Exactly solvable pieces for the spin-1/2 Heisenberg model on a partly triangle-decorated Union Jack lattice, J = (1, 1, −1)

Spins 1/2 sit on the infinite Union Jack lattice with an extra site joined to both ends of each bond of one kind. Its 2D cell has four sites (A, B, C1, C2), and A(1,0) is A shifted by (1,0) cells. Each cell's ten bonds form three symmetry classes:
class 1, J₁ = 1: A–A(1,0), A–A(0,1) (original bonds, making a connected net)
class 2, J₂ = 1: A–C1, A–C1(0,1), A–C2, A–C2(−1,0) (making a connected net)
class 3, J₃ = −1: A–B, A–B(−1,0), A–B(0,−1), A–B(−1,−1) (original bonds, making a connected net)
H = Σ J Sᵢ·Sⱼ counts each bond once, with ħ = 1. Bound the ground-state energy per site, e.

Decimal bounds are rounded outwards (lower ones down, upper ones up). Gaps and percentages come from the printed numbers.

Let cₖ be the mean of ⟨S·S⟩ over class k. The classes have 1/2, 1 and 1 bonds per site, so e = (1/2)c₁ + c₂ − c₃. An operator inequality on a small piece, averaged over its symmetry copies, constrains c₁, c₂ and c₃ in any state. Minimizing e under such constraints gives a lower bound. A piece's sites are numbered as listed, and a sum of spins shares its letter with its quantum number.

Single bonds allow −3/4 ≤ c₁, c₂, c₃ ≤ 1/4, so e ≥ −11/8, with the optimum c = (−3/4, −3/4, 1/4).

Stars.
(a) On the four-arm star {A, C1, C2, C1(0,1), C2(−1,0)}, K = S₂+S₃+S₄+S₅ and T = S₁+K give S₁·K = (1/2)T(T+1) − (1/2)K(K+1) − 3/8, with minimum −3/2 at (K, T) = (2, 3/2) (next −1 at (1, 1/2), then 0 at (0, 1/2)). Its four bonds of class 2 give 4c₂ ≥ −3/2, which the last optimum's −3 violates.
(b) On the eight-arm star {A, C1, C2, A(1,0), A(−1,0), A(0,1), A(0,−1), C1(0,1), C2(−1,0)}, K = S₂+…+S₉ and T = S₁+K give S₁·K = (1/2)T(T+1) − (1/2)K(K+1) − 3/8, with minimum −5/2 at (K, T) = (4, 7/2) (next −2 at (3, 5/2), then −3/2 at (2, 3/2)). Its bonds 1–4, 1–5, 1–6, 1–7 (class 1) and 1–2, 1–3, 1–8, 1–9 (class 2) give 4c₁ + 4c₂ ≥ −5/2, which the last optimum's −6 violates.
By c₃ ≤ 1/4, (a) and (b), e = (−c₃) + (1/8)(4c₂) + (1/8)(4c₁ + 4c₂) ≥ −1/4 − 3/16 − 5/16 = −3/4, now at c = (−1/4, −3/8, 1/4).

Simplices.
(c) On the triangle {A, C1, A(0,−1)}, T = S₁+S₂+S₃ gives S₁·S₂ + S₁·S₃ + S₂·S₃ = (1/2)T(T+1) − 9/8, with minimum −3/4 at T = 1/2 (next 3/4 at 3/2). Its bonds 1–3 (class 1) and 1–2, 2–3 (class 2) give c₁ + 2c₂ ≥ −3/4, which the last optimum's −1 violates.
By c₃ ≤ 1/4 and (c), e = (−c₃) + (1/2)(c₁ + 2c₂) ≥ −1/4 − 3/8 = −5/8, now at c = (−3/8, −3/16, 1/4).

Complete multipartite pieces gain nothing, as c = (−3/8, −3/16, 1/4) still satisfies all 6 inequalities kept for these pieces, which aren't listed here.

Pieces with weighted inner bonds.
(d) On the triangle {B, A, A(1,0)}, K = S₂+S₃ and T = S₁+K give −2S₁·K + S₂·S₃ = −T(T+1) + (3/2)K(K+1), with minimum −3/4 at (K, T) = (0, 1/2) and (1, 3/2) (next 9/4 at (1, 1/2)). Its bonds 2–3 (class 1) and 1–2, 1–3 (class 3), counted with their weights, give c₁ − 4c₃ ≥ −3/4, which the last optimum's −11/8 violates.
(e) On the four-triangle windmill {A, C1, A(0,−1), C2, A(1,0), A(−1,0), C2(−1,0), A(0,1), C1(0,1)}, K = S₂+S₃, L = S₄+S₅, M = S₆+S₇, N = S₈+S₉, P = K+L+M+N and T = S₁+P give 2S₁·P + S₈·S₉ + S₆·S₇ + S₄·S₅ + S₂·S₃ = T(T+1) − P(P+1) + (1/2)N(N+1) + (1/2)M(M+1) + (1/2)L(L+1) + (1/2)K(K+1) − 15/4, with minimum −4 at (K, L, M, N, P, T) = (0, 0, 0, 1, 1, 1/2), (0, 0, 1, 1, 2, 3/2), (0, 1, 1, 1, 3, 5/2) and (1, 1, 1, 1, 4, 7/2) (next −3), up to swapping like groups of sites. Its four class-1 and eight class-2 bonds, counted with their weights, give 8c₁ + 12c₂ ≥ −4, which the last optimum's −21/4 violates.
By (a), (d) and (e), e = (5/32)(4c₂) + (1/4)(c₁ − 4c₃) + (1/32)(8c₁ + 12c₂) ≥ −15/64 − 3/16 − 1/8 = −35/64, now at c = (1/16, −3/8, 13/64).

Trial states give upper bounds.
Put C1 and C2 down and A and B up in every cell. Then 0 of 2, 4 of 4 and 0 of 4 bonds are antiparallel, so c = (1/4, −1/4, 1/4) and e ≤ −3/8 = −0.375.
On each antiparallel bond, with i up and j down, now apply exp(−2iθ SˣᵢSʸⱼ), and write s = sin θ, u = cos θ. These gates commute, and a partner of spin S shortens a site's mean spin by u^(2S). Summing 2S over a site's partners gives m = 4 (A), 0 (B) and 2 (C1, C2). With g = uᵐ⁻¹, a gated bond's ⟨S·S⟩ is multiplied by gᵢgⱼ + s(gᵢ + gⱼ), and any other's by u^(2S) for each partner that its ends don't share:
  c₁ = (1/4)u⁶
  c₂ = −(1/4)u⁴ − (1/4)su − (1/4)su³
  c₃ = (1/4)u⁴
At s = 0.3, c ≈ (0.1884, −0.3437, 0.2070) and e ≤ −0.4565.

Each row keeps the pieces above it, except in the last column. Gaps run from the exact fractions above to the −0.4565 of the gated state, relative to its magnitude.
pieces added | inequalities kept for these pieces (the strongest for each left side) | e ≥ | gap | e ≥ from these and single bonds
single bonds | 6 | −1.3750 | 201% | −1.3750
stars | 22 | −0.7500 | 64% | −0.7500
simplices | 2 | −0.6250 | 37% | −0.6250
complete multipartite pieces | 6 | −0.6250 | 37% | −1.2500
pieces with weighted inner bonds | 76 | −0.5469 | 20% | −0.5893
The last column also rests on:
  4c₁ ≥ −2, from equal weights on the square {A, A(1,1), A(1,0), A(0,1)} (opposite corners first)
  2c₁ + 7c₂ ≥ −11/4, from weights 2 (1–2, 1–3, 1–4, 1–5) and 1 (4–5) on the 5-site piece {A, C1, C1(0,1), C2, A(1,0)}
  for complete multipartite pieces, e = c₂ + (−c₃) + (1/8)(4c₁) ≥ −3/4 − 1/4 − 1/4 = −5/4
  for pieces with weighted inner bonds, e = (1/28)(−c₁) + (1/4)(c₁ − 4c₃) + (1/7)(2c₁ + 7c₂) ≥ −1/112 − 3/16 − 11/28 = −33/56
Of the inequalities kept in all rows together, 99 aren't printed above, as no bound in the table needs them.

So −0.5469 ≤ e ≤ −0.4565. The gated state leaves slack 0.1252 in (a), 0.1104 in (d) and 1.3828 in (e). Multiplied by 5/32, 1/4 and 1/32, that is 22%, 31% and 48% of the gap of 0.0904 (101% in all, owing to rounding). With e ≤ −0.4565, single bonds and the lettered inequalities force c₁ ≥ −0.155; −0.375 ≤ c₂ ≤ −0.230; c₃ ≥ 0.112.